Entropy of a five-state model with exclusions on the square lattice

Each site of the infinite square lattice is in one of the states a, b, c, d, e. Nearest neighbours may not form the pairs ae, bb, cc, dd or de, in either order. All allowed configurations have weight 1. Bound κ = lim Z^(1/N), where Z sums these weights on a rectangle of N sites with free boundaries. The entropy per site is ln κ.

Bounds are rounded outwards (lower ones down, upper ones up). Gaps and percentages come from the printed numbers.

Let λₙ and μₙ be the growth factors of Z per row on an open strip and on a cylinder, with rows of n sites. Building Z column by column instead uses a matrix S that is symmetric, because the weights are mirror symmetric. Rayleigh's principle for S, with half of a strip as trial vector, gives κ^(n−m) ≥ λₙ/λₘ for odd m < n, and tr Sⁿ gives κⁿ ≤ μₙ for even n (Calkin–Wilf).

Each growth factor is the top eigenvalue of a transfer matrix T. Rows equivalent under spatial symmetry or exchanging b with c form one class. Entry (i, j) sums the weights of all rows of class j that can follow one of class i. Rows that are forbidden, or that nothing can follow, are left out.

Strip of 1, on a, b, d, e: T = [1 2 1 0; 1 1 1 1; 1 2 0 0; 0 2 0 1] has the characteristic factor x⁴ − 3x³ − 4x² + 5x + 3, so λ₁ ≈ 3.6585.
Strip of 2, on aa, ab, ad, bc, bd, be, ee: T = [1 4 2 2 4 0 0; 1 3 2 1 3 2 0; 1 4 1 2 2 0 0; 1 2 2 1 2 2 1; 1 3 1 1 2 2 0; 0 2 0 1 2 3 1; 0 0 0 2 0 4 1] maps (50, 44, 39, 38, 37, 29, 20) to (528, 467, 415, 406, 391, 307, 212), so 528/50 ≤ λ₂ ≤ 406/38. Numerically, λ₂ ≈ 10.606. Closing it changes nothing, so μ₂ = λ₂.
Cylinder of 3, on aaa, aab, aad, abc, abd, bcd, bce, bee, eee: T = [1 6 3 6 12 6 0 0 0; 1 5 3 4 10 4 2 0 0; 1 6 2 6 8 4 0 0 0; 1 4 3 3 8 3 2 2 0; 1 5 2 4 7 3 2 0 0; 1 4 2 3 6 2 2 2 0; 0 2 0 2 4 2 3 4 1; 0 0 0 2 0 2 4 5 1; 0 0 0 0 0 0 6 6 1] maps (59, 49, 48, 42, 41, 35, 22, 13, 9) to (1451, 1210, 1169, 1028, 1004, 863, 543, 316, 219), so 316/13 ≤ μ₃ ≤ 1210/49. Numerically, μ₃ ≈ 24.547.

Each eigenvalue lies between a Rayleigh quotient and the largest ratio (Tv)ᵢ/vᵢ of a positive vector (Collatz–Wielandt), and what follows uses those enclosures unrounded, or the exact values. The table takes the best m, and gives the least gap so far in ln κ over the entropy, Δ ≈ 1.09 per site. The time at n = 5 includes finding μ₅.
n | m | κ ≥ | κ ≤ | gap/Δ | time
2 | 1 | 2.8989 | 3.2567 | 11% | <0.01 s
3 | 1 | 2.9223 | – | 9.9% | <0.01 s
4 | 3 | 2.9587 | 2.9850 | 0.81% | 0.02 s
5 | 3 | 2.9606 | – | 0.75% | 0.06 s
6 | 5 | 2.9638 | 2.9673 | 0.11% | 0.5 s
7 | 5 | 2.9640 | – | 0.10% | 0.4 s
8 | 7 | 2.96429 | 2.96489 | 0.019% | 15 s

Parity matters here: μ₃^(1/3) = 2.906 is below κ.

Altogether 1.08663 ≤ ln κ ≤ 1.08684. Averaging each interaction independently, like Pauling, gives κ ≈ 5 × (18/25)² = 2.5920, whose logarithm lies 12% of Δ below the lower bound.